Is IBS linear or bent?

Let ρ be the departure of the I–B–S angle of IBS from 180°, in radians, and model the bend as motion in a whole plane with radius ρ. In cm⁻¹,

H = −2.01∇² + V, V = 8632ρ² + 642ρ⁴.

V was fitted to CCSD(T)/def2-TZVPP energies along a relaxed scan to ρ = 0.8 (rms error 1 cm⁻¹), and K = 2.01 comes from the mass-weighted length of that path's inner part; the rounded numbers define H. Its levels E(n, ℓ) have n radial nodes and angular momentum ℓ. Bound γ = 1 − 4[E(0,1) − E(0,0)]/[E(1,0) − E(0,0)], which is −1 for a harmonic linear molecule and +1 for a rigidly bent one. All claims are about this model, not about experiment.

Bounds, including derived ones, are rounded outwards (lower ones down, upper ones up). Slacks come from the printed numbers.

V is lowest at 180°, with harmonic quantum 2√(2.01·8632) = 263.4. Put t = ρ². The uncertainty relation in sector ℓ is ⟨−∇²⟩⟨t⟩ ≥ (ℓ + 1)², so a line under V(t) gives a bound. V exceeds its tangent at t = b by 642(t − b)². For ℓ = 0, b = 0.02 gives −0.257 + 2√(2.01·8657.68), so E(0,0) ≥ 263.57. For ℓ = 1, b = 0.03 gives −0.578 + 4√(2.01·8670.52), so E(0,1) ≥ 527.47. For ℓ = 2, b = 0.05 gives −1.605 + 6√(2.01·8696.2), so E(0,2) ≥ 791.65.

From above, the radial function ρ^p exp(−kt) has ⟨tʲ⟩ = (p + 1)…(p + j)/(2k)ʲ and kinetic energy 2Kk(1 + ℓ²/p), or 2Kk at ℓ = 0. For ℓ = 0, p = 0 and k = 32.8 give kinetic energy 131.85600 and ⟨V⟩ = 131.58537 + 0.29837, so E(0,0) ≤ 263.7398. For ℓ = 1, p = 1 and k = 32.9 give kinetic energy 264.51600 and ⟨V⟩ = 262.37082 + 0.88968, so E(0,1) ≤ 527.7766. For ℓ = 2, p = 2 and k = 32.9 give kinetic energy 396.77400 and ⟨V⟩ = 393.55623 + 1.77936, so E(0,2) ≤ 792.1096.

Barta's bound, the least local energy Hψ/ψ of a nodeless radial function, can follow the shape of V. The function exp(−41.3233t)(1 + 0.142t)^60 has local energy

(263.739 + 74.8618t + 5.00007t² + 79.5475t³ + 12.9453t⁴)/(1 + 0.142t)²,

which dips to 263.73813 at t = 0.014. The table gives its minimum, checked by Sturm's theorem, and each bound's slack, which is its distance to the opposite bound in the last row of the final table, relative to the zero-point energy 263.7.

ℓ | Barta's function | bound | slack | slack of the tangent | slack from above
0 | exp(−41.3233t)(1 + 0.142t)^60 | 263.7381 | 0.00052% | 0.064% | 0.00013%
1 | ρ exp(−33.8253t)(1 + 1.24t)^0.81 | 527.760 | 0.0061% | 0.12% | 0.00018%
2 | ρ² exp(−35.0797t)(1 + 0.56t)^4 | 792.093 | 0.0061% | 0.17% | 0.00022%

E(1,0) has a node, so Barta's bound does not reach it. Write V = −3.515592 + 8727.016ρ² + 642(ρ² − 0.074)², and replace the square of R = ρ² − 0.074 by RPR ≤ R², where P projects on N states of the oscillator in front, as Bazley and Fox do. That lowers every level and leaves a finite matrix. With Ritz values from above, in N + 1 states:

N | E(0,0) | E(0,1) | E(0,2) | E(1,0) | γ | time
1 | [263.59, 263.74] | [527.48, 527.78] | [791.66, 792.11] | [791.2, 792.5] | [−1.0035, −0.9945] | 10 ms
2 | [263.73945, 263.73946] | [527.77612, 527.77613] | [792.10902, 792.10903] | [791.81, 792.41] | [−1.0001, −0.9977] | 10 ms
3 | [263.73945, 263.73946] | [527.77612, 527.77613] | [792.10902, 792.10903] | [792.40574, 792.40575] | [−0.997757, −0.997756] | 10 ms

So in this model IBS is close to the linear limit. E(1,0) − E(0,2), which is zero for an oscillator, lies in [0.29671, 0.29673]; first order in 642ρ⁴ gives 2·642·2.01/8632 = 0.299.

Gaps and ratios use the printed bounds unless stated. Intermediate decimals and uncertified values are each rounded from full precision. The verdict uses the row N = 3.